Effective mass along ∇z from the ground state's density, in a tetragonal lattice with space group P4̄

In the infinite continuum, H = −∇² + (∇²√ρ)/√ρ has ground state √ρ, where

ρ = 1 + 0.2 C₁ − 0.06 C₂ − 0.3 C₃ − 0.2 C₄
C₁ = cos z
C₂ = cos x + cos y
C₃ = cos x sin z − cos y sin z
C₄ = sin x sin y sin z

The coordinates are the phases of the reciprocal basis vectors, in which ∇² = ∂x² + ∂y² + 0.75∂z². For small k along ∇z the lowest band is φ|k|². Bound φ = m/m*, which is also a mean-field condensate's superfluid fraction at this density.

Bounds are rounded outwards (lower ones down, upper ones up). Percentages come from the printed numbers.

For periodic u, the state √ρ exp(iκ(z + u)) has energy κ²J, where J = ⟨ρ|∇(z + u)|²⟩ is a mean over the cell. The best u is exact to order κ², so φ = min J/0.75. Subdividing the cell proves 0.36 ≤ ρ ≤ 1.64, so φ ≥ 0.36. By Cauchy–Schwarz, any conserved current also gives a lower bound. A uniform one gives φ ≥ 1/⟨1/ρ⟩ ≥ 0.91, and straight streamlines (Leggett) the mean of each line's harmonic mean, φ ≥ 0.92. At fixed z, ρ averages to 1 + 0.2 cos z, so the best u(z) gives the harmonic mean of that, φ ≤ 0.980.

Any u has a residual r = ∇·ρ∇(z + u), and correcting it would lower J by exactly ⟨r (−∇·ρ∇)⁻¹ r⟩. Replacing ρ there by its extremes puts the minimum between J − R/0.36 and J − R/1.64, where R = ⟨r (−∇²)⁻¹ r⟩. These 17 waves are needed, with −∇²f = tf:

wave | t | mean square
f₁ = sin z | 0.75 | 1/2
f₂ = cos x cos z − cos y cos z | 1.75 | 1/2
f₃ = sin x sin y cos z | 2.75 | 1/8
f₄ = cos x − cos y | 1 | 1
f₅ = cos x sin z + cos y sin z | 1.75 | 1/2
f₆ = sin x sin y | 2 | 1/4
f₇ = sin 2z | 3 | 1/2
f₈ = cos x cos 2z − cos y cos 2z | 4 | 1/2
f₉ = cos 2x cos z − cos 2y cos z | 4.75 | 1/2
f₁₀ = sin x sin y cos 2z | 5 | 1/8
f₁₁ = cos x cos y sin 2z | 5 | 1/8
f₁₂ = cos(2x + y) cos z − cos(x − 2y) cos z | 5.75 | 1/2
f₁₃ = cos(2x − y) cos z − cos(x + 2y) cos z | 5.75 | 1/2
f₁₄ = cos 2x sin 2z + cos 2y sin 2z | 7 | 1/2
f₁₅ = cos(2x + y) sin 2z + cos(x − 2y) sin 2z | 8 | 1/2
f₁₆ = cos(2x − y) sin 2z + cos(x + 2y) sin 2z | 8 | 1/2
f₁₇ = cos 2x cos 2y sin 2z | 11 | 1/8

∇z·∇C₁ = −0.75 f₁, ∇z·∇C₂ = 0, ∇z·∇C₃ = 0.75 f₂ and ∇z·∇C₄ = 0.75 f₃. So u = 0 has r = −0.15 f₁ − 0.225 f₂ − 0.15 f₃ and R = 0.15²×(1/2)/0.75 + 0.225²×(1/2)/1.75 + 0.15²×(1/8)/2.75 ≈ 0.03049, giving 0.887 ≤ φ ≤ 0.976, which gains nothing from below. Next vary u in f₁, f₂ and f₃.

−∇·(C₁∇f₁) = (3/4) f₇
−∇·(C₂∇f₁) = (3/4) f₅
−∇·(C₃∇f₁) = −(3/4) f₈
−∇·(C₄∇f₁) = −(3/4) f₁₀
−∇·(C₁∇f₂) = (1/2) f₄ + (5/4) f₈
−∇·(C₂∇f₂) = (11/8) f₉
−∇·(C₃∇f₂) = (3/4) f₇ − (5/2) f₁₁ + (7/8) f₁₄
−∇·(C₄∇f₂) = −(7/16) f₁₅ + (7/16) f₁₆
−∇·(C₁∇f₃) = f₆ + (7/4) f₁₀
−∇·(C₂∇f₃) = −(15/16) f₁₂ + (15/16) f₁₃
−∇·(C₃∇f₃) = −(9/16) f₁₅ + (9/16) f₁₆
−∇·(C₄∇f₃) = (3/16) f₇ − (7/16) f₁₄ + (11/16) f₁₇

With coefficients c₁, c₂ and c₃, J = 0.75 + 0.15 c₁ + 0.225 c₂ + 0.0375 c₃ + 0.375 c₁² + 0.875 c₂² + 0.34375 c₃². Near its minimum, u = −0.2 f₁ − 0.13 f₂ − 0.05 f₃ has J ≈ 0.71952 and
r = 0.0025 f₂ − 0.0125 f₃ + 0.013 f₄ − 0.009 f₅ + 0.01 f₆ − 0.001125 f₇ + 0.0775 f₈ − 0.010725 f₉ + 0.0475 f₁₀ + 0.0975 f₁₁ + 0.0028125 f₁₂ − 0.0028125 f₁₃ − 0.02975 f₁₄ + 0.0198125 f₁₅ − 0.0198125 f₁₆ − 0.006875 f₁₇.
Then R ≈ 0.00138 (its largest parts being 54% from f₈, 17% from f₁₁ and 12% from f₄), so 0.9542 ≤ φ ≤ 0.9583. The best u has the symmetry of ∇z·∇ρ, and all such waves up to a cutoff give:

symmetrized waves in u | J/0.75 ≤ | φ ≥ | φ ≤ | width/(1 − φ) | time
7 with t ≤ 2.75 | 0.9591 | 0.9547 | 0.9582 | 8.2% | 1 ms
17 with t ≤ 5 | 0.95761 | 0.95690 | 0.95746 | 1.3% | 7 ms
38 with t ≤ 9.75 | 0.957357 | 0.957252 | 0.957334 | 0.19% | 6 ms
86 with t ≤ 16.75 | 0.9573154 | 0.9573054 | 0.9573132 | 0.018% | 3 ms
190 with t ≤ 28.75 | 0.95731104 | 0.95731069 | 0.95731097 | 0.00066% | 15 ms

So 1.04459264 ≤ m*/m ≤ 1.04459296. Second order in ρ − 1 gives 1 − 0.03049/0.75, which is provably too high, by about 4.8% of 1 − φ. Along ∇x, φ lies in [0.9827, 0.9828], so that direction is lighter.

Changing the modulation gives:

ρ | second order | certified φ
1 + 0.1 C₁ − 0.03 C₂ − 0.15 C₃ − 0.1 C₄ | 0.9898 | [0.9897, 0.9898]
1 − 0.06 C₂ − 0.3 C₃ − 0.2 C₄ | 0.9794 | [0.9785, 0.9786]
1 + 0.2 C₁ − 0.3 C₃ − 0.2 C₄ | 0.9594 | [0.9573, 0.9574]
1 + 0.2 C₁ − 0.06 C₂ − 0.2 C₄ | 0.9786 | [0.9783, 0.9784]
1 + 0.2 C₁ − 0.06 C₂ − 0.3 C₃ | 0.9607 | [0.9588, 0.9589]